Testing the harmonic approximation for a well between two plateaus

(a) A particle on the line has H = −d²/dx² + V with V = 9 tanh⁴x − (1/4) tanh³x + 12 tanh²x (ħ²/2m = 1). E₀ is its lowest energy. Let C be the estimate of E₀ from the harmonic approximation at the minimum of V. Prove or refute the claim E₀ ≥ C.
(b) As in (a), with V = 9 tanh⁴x − 4 tanh³x + 12 tanh²x.
(c) As in (a), with V = 9 tanh⁴x − 9 tanh³x + 12 tanh²x.

Bounds are rounded outwards (lower ones down, upper ones up), and in the proof C is rounded towards E₀. Gaps and percentages come from the rounded numbers as printed.

(a) Put t = tanh x ∈ (−1, 1), so that t′ = 1 − t² and V = 9t⁴ − t³/4 + 12t², which tends to 85/4 on the left and 83/4 on the right.

V has its least value 0 at t = 0, where its second derivative in x is 24. So C = √12 = 2√3 > 3.464.

Take ψ = φ = sech⁴x, so that ψ′/φ = −4t. Averaging over the normalized φ², (n + 8)⟨tⁿ⁺¹⟩ = n⟨tⁿ⁻¹⟩, so ⟨t²⟩ = 1/9, ⟨t³⟩ = 0 and ⟨t⁴⟩ = 1/33. Then
  kinetic = ⟨16t²⟩ = 16/9
  potential = ⟨9t⁴ − t³/4 + 12t²⟩ = 3/11 + 4/3 = 53/33
and E₀ ≤ 16/9 + 53/33 = 335/99 < 3.384. That is less than C, so the claim is false.

A valid lower bound. For real W(x), integrating ‖ψ′ + Wψ‖² by parts gives H = A†A + U, with A = d/dx + W and U = V + W′ − W². As A†A ≥ 0, E₀ ≥ inf U, and a number lies under U if the difference can be written with no negative term. With W = at, U = 9t⁴ − t³/4 + (−a² − a + 12)t² + a, and inf U is largest near a = 3.30. For W = 10t/3,
  W′ = 10/3 − 10t²/3 and W² = 100t²/9
  U = 9t⁴ − t³/4 − 22t²/9 + 10/3
  U − 78/25 = 9t⁴ − t³/4 − 22t²/9 + 16/75 = 9(t² − t/72 − 3/20)² + (27/832)(t − 26/45)² + 259t²/1170 ≥ 0
so E₀ ≥ 78/25 = 3.12.

So 3.120 ≤ E₀ ≤ 3.384, a gap of 7.8% of the zero-point energy. Numerically (uncertified) E₀ ≈ 3.3635. On the same scale the lower bound misses it by 7.2%, and the upper by 0.61%. C ≈ 3.4641 lies above the numerical E₀ by 3.0% of that scale.

(b) Put t = tanh x ∈ (−1, 1), so that t′ = 1 − t² and V = 9t⁴ − 4t³ + 12t², which tends to 25 on the left and 17 on the right.

V has its least value 0 at t = 0, where its second derivative in x is 24. So C = √12 = 2√3 > 3.464.

Take ψ = φ = (sech x)^(7/2), so that ψ′/φ = −7t/2. Averaging over the normalized φ², (n + 7)⟨tⁿ⁺¹⟩ = n⟨tⁿ⁻¹⟩, so ⟨t²⟩ = 1/8, ⟨t³⟩ = 0 and ⟨t⁴⟩ = 3/80. Then
  kinetic = ⟨49t²/4⟩ = 49/32
  potential = ⟨9t⁴ − 4t³ + 12t²⟩ = 27/80 + 3/2 = 147/80
and E₀ ≤ 49/32 + 147/80 = 539/160 < 3.369. That is less than C, so the claim is false.

A valid lower bound. With W = bt + a, U = 9t⁴ − 4t³ + (−b² − b + 12)t² − 2abt + b − a², and inf U is largest near a = −0.0788 and b = 3.26. For W = 13t/4 − 1/16,
  W′ = 13/4 − 13t²/4 and W² = 169t²/16 − 13t/32 + 1/256
  U = 9t⁴ − 4t³ − 29t²/16 + 13t/32 + 831/256
  U − 195/64 = 9t⁴ − 4t³ − 29t²/16 + 13t/32 + 51/256 = (t − 1/2)²[9(t + 5/18)² + 1/18] + (3/16)(t − 1/4)² ≥ 0
so E₀ ≥ 195/64 > 3.046.

So 3.046 ≤ E₀ ≤ 3.369, a gap of 9.7% of the zero-point energy. Numerically (uncertified) E₀ ≈ 3.3320. On the same scale the lower bound misses it by 8.6%, and the upper by 1.1%. C ≈ 3.4641 lies above the numerical E₀ by 4.0% of that scale.

(c) Put t = tanh x ∈ (−1, 1), so that t′ = 1 − t² and V = 9t⁴ − 9t³ + 12t², which tends to 30 on the left and 12 on the right.

V has its least value 0 at t = 0, where its second derivative in x is 24. So C = √12 = 2√3 > 3.464.

Take ψ = φ = e^(x/2) (sech x)^(7/2), so that ψ′/φ = 1/2 − 7t/2. Averaging over the normalized φ², (n + 7)⟨tⁿ⁺¹⟩ = n⟨tⁿ⁻¹⟩ + ⟨tⁿ⟩, so ⟨t⟩ = 1/7, ⟨t²⟩ = 1/7, ⟨t³⟩ = 1/21 and ⟨t⁴⟩ = 1/21. Then
  kinetic = ⟨49t²/4 − 7t/2 + 1/4⟩ = 7/4 − 1/2 + 1/4 = 3/2
  potential = ⟨9t⁴ − 9t³ + 12t²⟩ = 3/7 − 3/7 + 12/7 = 12/7
and E₀ ≤ 3/2 + 12/7 = 45/14 < 3.215. That is less than C, so the claim is false.

A valid lower bound. With W = kt² + bt + a, U = (9 − k²)t⁴ − (2bk + 2k + 9)t³ + (−2ak − b² − b + 12)t² + (2k − 2ab)t + b − a², and inf U is largest near a = −0.281, b = 3.21 and k = −0.701. For W = −4t²/5 + 16t/5 − 3/10,
  W′ = 8t³/5 − 16t²/5 − 8t/5 + 16/5 and W² = 16t⁴/25 − 128t³/25 + 268t²/25 − 48t/25 + 9/100
  U = 209t⁴/25 − 57t³/25 − 48t²/25 + 8t/25 + 311/100
  U − 59/20 = (209/25)(t² − 3t/22 − 1/8)² + (4/275)(t + 77/64)² + 213/25600 ≥ 0
so E₀ ≥ 59/20 = 2.95.

So 2.950 ≤ E₀ ≤ 3.215, a gap of 8.3% of the zero-point energy. Numerically (uncertified) E₀ ≈ 3.1910. On the same scale the lower bound misses it by 7.6%, and the upper by 0.75%. C ≈ 3.4641 lies above the numerical E₀ by 8.6% of that scale.